Rydberg blockade on a 10-site patch of the honeycomb lattice, at detuning Δ = 2

10 atoms sit on a triangular grid of spacing 1 (dots are empty):
 .   .   1   2
   3   4   .
 5   .   6   .
   7   8   .
 .   .   9  10
A radius of 2.3 blockades 27 pairs. No such pair may be doubly excited. In units of half the Rabi frequency, H = −Σ σˣᵢ − Δk on the allowed configurations, where k counts excited atoms and Δ = 2. Bound the lowest energy E₀.

Bounds, including those on Hψ/ψ, ⟨k⟩ and the cliques' levels, are rounded outwards (lower ones down, upper ones up). Widths come from the printed bounds.

Keeping the blockade only inside the cliques {1,2}, {3…8}, {9,10} enlarges the space, which can only lower the energy. Each clique is then a superatom whose drive grows as √size, with lowest level −(2 + √(4 + 4×6))/2 > −3.646 and −(2 + √(4 + 4×2))/2 > −2.733, so E₀ ≥ −3.646 − 2×2.733 = −9.112.

Off-diagonal elements are ≤ 0, so E₀ ≥ min Hψ/ψ for any ψ > 0 (Barta). The N(k) configurations with k excitations leave at most F(k) atoms free to be excited. Take ψ = 0.92ᵏ. Then Hψ/ψ (last column) is lowest for an excited set that leaves the most free:
k | N | such a set | its free atoms | F | −k/0.92 − 2k − 0.92F ≥
0 | 1 | {} | {1…10} | 10 | −9.2
1 | 10 | {2} | {3,5,7,8,9,10} | 6 | −8.61
2 | 18 | {2,10} | {3,5,7} | 3 | −8.94
3 | 8 | {1,5,9} | {} | 0 | −9.27
So this ψ gives E₀ ≥ −9.27. From above, ψ = 1.5ᵏ weights the rows by N×2.25ᵏ ≈ 1, 22.5, 91.1, 91.1. The unrounded weights give ⟨k⟩ ≥ 2.323, so E₀ ≤ −(2 + 2/1.5)⟨k⟩ ≤ −7.74.

Now let ψ be any function of k. Barta gives E₀ ≥ −9.02 if every ratio r(k) = ψ(k+1)/ψ(k) has F(k)r(k) ≤ 9.02 − 2k − k/r(k−1). Rounding each down:
  r(0) = 9.02/10 → 0.902
  r(1) = (9.02 − 2 − 1/0.902)/6 → 0.985
  r(2) = (9.02 − 4 − 2/0.985)/3 → 0.996
and finally 9.02 − 6 − 3/0.996 ≈ 0.0080 ≥ 0. This is a tridiagonal eigenproblem with squared off-diagonals (k+1)F(k) = 10, 12, 9. Rayleigh's upper bound replaces F(k) by its mean (k+1)N(k+1)/N(k), giving 10, 2²×18/10 ≈ 7.20, 3²×8/18 ≈ 4.00.

Or each excited atom brings its own factor:
atoms | neighbours | factor | true occupation ≈
2, 10 | 2: {1,4,6} | 1.24 | 0.57
1, 9 | 1: {2,3,4,6} | 1.24 | 0.22
5 | 5: {3,4,6,7,8} | 1 | 0.41
3, 7 | 3: {1,4…8} | 1 | 0.16
4, 8 | 4: {1,2,3,5,6,7,8} | 0.26 | 0.005
6 | 6: {1…5,7,8,9,10} | 0.15 | 0.0004
Of the 37 configurations, none is worse than the first of these three:
  {6} excited, none free: −2 − 1/0.15 ≥ −8.667
  {2,8} excited, none free: −4 − 1/1.24 − 1/0.26 ≥ −8.653
  {1,8} excited, none free: −4 − 1/1.24 − 1/0.26 ≥ −8.653
So E₀ ≥ −8.667, against −9.27 with one factor.

Barta's and Rayleigh's bounds, each optimized separately, with parameters counted after symmetry and widths relative to the 2.2186 that driving provably gains below −6:
  ψ(k), from the two tridiagonal eigenvalues (3 parameters): [−9.0159, −7.8060], 55%
  a factor per excited atom (6 parameters): [−8.6187, −8.1861], 19%
  × a function of k (8 parameters): [−8.5026, −8.1908], 14%
  × a factor per free atom (11 parameters): [−8.2354, −8.2181], 0.78%
  × pair factors at distance 2 in the blockade graph (17 parameters): [−8.2259, −8.2185], 0.33%
  eigenvector (all 37 configurations): [−8.2187, −8.2186]

Eigenvectors also give E₀ ≥ −7.6515 at Δ = 1.75 and −8.8079 at 2.25. By concavity in Δ, the ground state's ⟨k⟩ lies between 4(8.2186 − 7.6515) = 2.2684 and 4(8.8079 − 8.2186) = 2.3572. So a measurement finds one of the 8 maximum independent sets with probability ≥ ⟨k⟩ − 2 ≥ 0.2684 (numerically 0.46).